Ising triangular-lattice fragment of seven spins with a uniform cavity mode

With Pauli matrices X, Y, Z, and no cut-off on the quanta, whose energy is the unit,
H = h + a†a + gV(a + a†), g = 0.3,
h = X₁ + X₂ + X₃ + X₄ + X₅ + X₆ + X₇ + 0.5(Z₁Z₂ + Z₂Z₃ + Z₂Z₄ + Z₄Z₅ + Z₅Z₆ + Z₅Z₇ + Z₆Z₇),
V = Z₁ + Z₂ + Z₃ + Z₄ + Z₅ + Z₆ + Z₇.
Enclose the lowest energy E.

Bounds are rounded outwards (lower ones down, upper ones up). Gaps come from the printed numbers.

h has the lowest level −7.402. With |A|² = A†A, dropping |a + gV|² leaves h − 0.09V² ≥ −7.913, where
V² = 7 + 2(Z₁Z₂ + Z₁Z₃ + Z₁Z₄ + Z₁Z₅ + Z₁Z₆ + Z₁Z₇ + Z₂Z₃ + Z₂Z₄ + Z₂Z₅ + Z₂Z₆ + Z₂Z₇ + Z₃Z₄ + Z₃Z₅ + Z₃Z₆ + Z₃Z₇ + Z₄Z₅ + Z₄Z₆ + Z₄Z₇ + Z₅Z₆ + Z₅Z₇ + Z₆Z₇).
The bound ignores the commutators
C = [h, V] = −2i(Y₁ + Y₂ + Y₃ + Y₄ + Y₅ + Y₆ + Y₇),
D = [V, C] = −4(X₁ + X₂ + X₃ + X₄ + X₅ + X₆ + X₇),
C†C = 28 + 8(Y₁Y₂ + Y₁Y₃ + Y₁Y₄ + Y₁Y₅ + Y₁Y₆ + Y₁Y₇ + Y₂Y₃ + Y₂Y₄ + Y₂Y₅ + Y₂Y₆ + Y₂Y₇ + Y₃Y₄ + Y₃Y₅ + Y₃Y₆ + Y₃Y₇ + Y₄Y₅ + Y₄Y₆ + Y₄Y₇ + Y₅Y₆ + Y₅Y₇ + Y₆Y₇).

Eigenstates have ⟨[H, Va]⟩ = ⟨(C − V)a − gV²⟩ = 0. Adding cg times this and its adjoint turns the square into |a + g(1 − c)V − gcC|², and leaves h − g²[(1 + c²)V² − c(1 − c)D + c²C†C]. Its lowest level, a lower bound on E for any c, is at least −7.727 at c = 0.1, −7.677 at 0.15, −7.655 at 0.2, −7.663 at 0.25 and −7.703 at 0.3 (near the best of eleven values tried, 60 ms in all). For c = 0.2 the operator is
h − 0.0936V² + 0.0144D − 0.0036C†C = −0.756 + 0.9424(X₁ + X₂ + X₃ + X₄ + X₅ + X₆ + X₇) − 0.0288(Y₁Y₂ + Y₁Y₃ + Y₁Y₄ + Y₁Y₅ + Y₁Y₆ + Y₁Y₇ + Y₂Y₃ + Y₂Y₄ + Y₂Y₅ + Y₂Y₆ + Y₂Y₇ + Y₃Y₄ + Y₃Y₅ + Y₃Y₆ + Y₃Y₇ + Y₄Y₅ + Y₄Y₆ + Y₄Y₇ + Y₅Y₆ + Y₅Y₇ + Y₆Y₇) + 0.3128(Z₁Z₂ + Z₂Z₃ + Z₂Z₄ + Z₄Z₅ + Z₅Z₆ + Z₅Z₇ + Z₆Z₇) − 0.1872(Z₁Z₃ + Z₁Z₄ + Z₁Z₅ + Z₁Z₆ + Z₁Z₇ + Z₂Z₅ + Z₂Z₆ + Z₂Z₇ + Z₃Z₄ + Z₃Z₅ + Z₃Z₆ + Z₃Z₇ + Z₄Z₆ + Z₄Z₇).

The adiabatic bound works with the coordinate q = (a + a†)/2 instead. The zero-point energy of an oscillator of frequency κ gives a†a ≥ (1 − κ²)q² − (1 − κ)/2, and what is left can be minimized at each q. The lowest level of h + 0.6qV is concave in q, so it lies above its chords, and its slope is at most 4.2 in size. At q = 0, ±0.4, …, ±2.8 it is at least −7.402, −7.509, −7.817, −8.304, −8.949, −9.74, −10.669, −11.727. With κ = 0.6 the worst piece is −7.201 − 0.77q + 0.64q² − 0.2, at q ≈ 0.602, so E ≥ −7.633. A finer and wider grid gives −7.610 at κ = 0.6, and a coherent state at q = 0 gives E ≤ −7.401.

Ritz gives −7.519 with 1 quantum, −7.5426 with 2, −7.54977 with 4 and −7.5501241 with 8. From below, E ≥ x if every 128×128 pivot Fₙ = h + n − x − (n + 1)g²VFₙ₊₁⁻¹V is positive, where a completed square shows Fₙ ≥ n/2 for large n. With that and Ritz at 27 quanta, E is in [−7.5501246, −7.5501245] (0.4 s). Relative to the shift from h's level (≈ 0.148) the gaps are 245% (square), 71% (commutator) and 40% (adiabatic).

uncertified means | h | V² | D | C†C
lowest level at c = 0 | −7.28 | 6.99 | 26.84 | 27.51
at c = 0.2 | −7.32 | 6.53 | 26.66 | 29.51
Ritz state, with ⟨a†a⟩ ≈ 0.091 | −7.25 | 5.80 | 26.13 | 37.89

As g varies, with the lower bounds on the left:
g | square | commutator (c) | adiabatic (κ) | E | coherent state
0.075 | −7.429 | −7.415 (0.2) | −7.417 (0.97) | [−7.410, −7.409] | −7.401
0.15 | −7.513 | −7.455 (0.2) | −7.452 (0.9) | [−7.433, −7.432] | −7.401
0.225 | −7.665 | −7.529 (0.2) | −7.509 (0.8) | [−7.476, −7.475] | −7.401
0.3 | −7.913 | −7.655 (0.2) | −7.610 (0.6) | [−7.551, −7.550] | −7.401
0.45 | −9.278 | −8.886 (0.15) | −8.918 (0.05) | [−8.555, −8.554] | −8.423
0.6 | −15.218 | −15.139 (0.05) | −15.515 (0) | [−15.034, −15.033] | −15.010